A particle in a polyomino of 17 squares

· · A B · · ·
· C D E · · ·
· F G H I J K
L M · N · · ·
O P · Q · · ·

A to Q are unit squares. Bound the lowest eigenvalue λ of the continuum −∇² in the lettered region, with ψ = 0 on its walls. How much does λ rise when one square is removed?

Bounds, including those on each rise, are rounded outwards (lower ones down, upper ones up). Gaps and rises come from the printed bounds.

Enlarging the region lowers λ, so the enclosing 7×5 box gives λ ≥ π²(1/49 + 1/25) ≥ 0.5962. Rounding it into a disc of the same area 17 also lowers it (Faber–Krahn), so λ ≥ 2.4048²π/17 ≥ 1.068. Along a wall-to-wall chord of length ℓ, the kinetic energy is at least π²/ℓ² per unit probability. Summed over the axis-parallel chords through a point, 1/ℓ² is 1/36 + 1/25 = 61/900 in H; 1/36 + 1/16 = 13/144 in F; 1/36 + 1/9 = 5/36 in G; 1/25 + 1/9 = 34/225 in E; 1/16 + 1/9 = 25/144 in C; 1/9 + 1/9 = 2/9 in D; and no less in A, B, I, J, K, L, M, N, O, P and Q. So λ ≥ 61π²/900 ≥ 0.6689.

The inscribed 2×3 rectangle ABDEGH gives λ ≤ 13π²/36 ≤ 3.565. A better trial state mixes the normalized ground states of four rectangles, each extended by zero: u₁ on ABDEGH (2×3, level 3.565), u₂ on CDEFGH (3×2, level 3.565), u₃ on FGHIJK (6×1, level 10.15) and u₄ on BEHNQ (1×5, level 10.27). Where they overlap, (∫uᵢuⱼ, ∫∇uᵢ·∇uⱼ) is (0.656, 1.44) for u₁u₂; (0.222, 0.305) for u₁u₃; (0.439, 1.26) for u₁u₄; (0.360, 0.988) for u₂u₃; (0.264, 0.394) for u₂u₄; (0.281, 0.189) for u₃u₄. These are rounded to the safe side, and ψ = 10u₁ + 10u₂ + u₃ + u₄ has ∫ψ² ≥ 359.462 and ∫|∇ψ|² ≤ 1080.738, so λ ≤ 3.007.

Hersch's method gives each shared edge its own number p, and adds p∫ψ² over that edge to the energy on one side and −p∫ψ² on the other, which changes nothing in total. Each square then separates into intervals with these Robin coefficients at their ends (∞ at walls), and λ is at least the lowest square's level. The table gives each interval's two coefficients and its ground state, with rounded constants and coordinates measured within the square, and adds up the exact levels, each rounded down.

square | x ends: ground state | y ends: ground state | level ≥
A | (∞, 0.3): sin(1.74x) | (−1.2, ∞): sinh(0.790(1−y)) | 3.032 − 0.625 = 2.407
B | (−0.3, ∞): sin(1.35(1−x)) | (−0.8, ∞): sin(0.759(1−y)) | 1.829 + 0.576 = 2.405
C | (∞, −1.2): sinh(0.790x) | (0.3, ∞): sin(1.74(1−y)) | −0.625 + 3.032 = 2.407
D | (1.2, 0.4): cos(1.14x − 0.81) | (0.2, 1.2): cos(1.04y − 0.19) | 1.310 + 1.090 = 2.400
E | (−0.4, ∞): sin(1.26(1−x)) | (0.1, 0.8): cos(0.863y − 0.12) | 1.598 + 0.744 = 2.342
F | (∞, −0.3): sin(1.35x) | (1.5, −0.3): sin(0.728y + 0.45) | 1.829 + 0.530 = 2.359
G | (0.3, 0.1): cos(0.615x − 0.45) | (∞, −0.2): sin(1.43y) | 0.378 + 2.050 = 2.428
H | (−0.1, 2.7): sin(1.09(1−x) + 0.39) | (2.7, −0.1): sin(1.09y + 0.39) | 1.198 + 1.198 = 2.396
I | (−2.7, 2.7): exp(−2.7x) | (∞, ∞): sin(πy) | −7.290 + 9.869 = 2.579
J | (−2.7, 2.7): exp(−2.7x) | (∞, ∞): sin(πy) | −7.290 + 9.869 = 2.579
K | (−2.7, ∞): sinh(2.67(1−x)) | (∞, ∞): sin(πy) | −7.153 + 9.869 = 2.716
L | (∞, −1.5): sinh(1.29x) | (1.2, ∞): sin(2.09(1−y)) | −1.659 + 4.375 = 2.716
M | (1.5, ∞): sin(2.17(1−x)) | (0.8, −1.5): cosh(1.54y + 0.57) | 4.728 − 2.385 = 2.343
N | (∞, ∞): sin(πx) | (2.7, −2.7): exp(2.7y) | 9.869 − 7.290 = 2.579
O | (∞, 0.3): sin(1.74x) | (∞, −1.2): sinh(0.790y) | 3.032 − 0.625 = 2.407
P | (−0.3, ∞): sin(1.35(1−x)) | (∞, −0.8): sin(0.759y) | 1.829 + 0.576 = 2.405
Q | (∞, ∞): sin(πx) | (∞, −2.7): sinh(2.67y) | 9.869 − 7.153 = 2.716

Hence λ ≥ 2.342, set by E. Subdividing tightens this. Each row below uses the optimal p on its grid for the lower bound, and Rayleigh–Ritz with piecewise biquadratic functions for the upper one. Graded parts grow as 1:3:5:… from both ends.

parts per side | numbers p | functions | lower | upper | gap/upper | time
1 | 20 | 41 | 2.398 | 2.632 | 8.9% | 8 ms
2 equal | 108 | 217 | 2.477 | 2.605 | 4.9% | 20 ms
4 equal | 488 | 977 | 2.534 | 2.595 | 2.4% | 50 ms
8 equal | 2064 | 4129 | 2.563 | 2.590 | 1.0% | 0.2 s
8 graded | 2064 | 4129 | 2.574 | 2.588 | 0.54% | 0.2 s
16 graded | 8480 | 16961 | 2.5834 | 2.5873 | 0.15% | 1.3 s

The certificate's 2.342 closes 84% of the gap between Faber–Krahn's 1.068 and the upper bound 2.5873.

Removing a square can only raise λ. The same method encloses the new level, here for seven of the squares, favouring the well-occupied ones, beside the (uncertified) probability that each held before. Rises are measured from [2.5834, 2.5873].

removed | probability | lower | upper | rise
B | 3.9% | 3.050 | 3.061 | 17% to 19%
D | 34% | 4.663 | 4.670 | 80% to 81%
E | 17% | 4.194 | 4.209 | 62% to 63%
F, which cuts off LMOP | 5.2% | 3.111 | 3.120 | 20% to 21%
G | 18% | 4.437 | 4.448 | 71% to 73%
H, which cuts off NQ and IJK | 10% | 3.622 | 3.638 | 39% to 41%
M, which cuts off LOP | 0.2% | 2.612 | 2.619 | 0.95% to 1.4%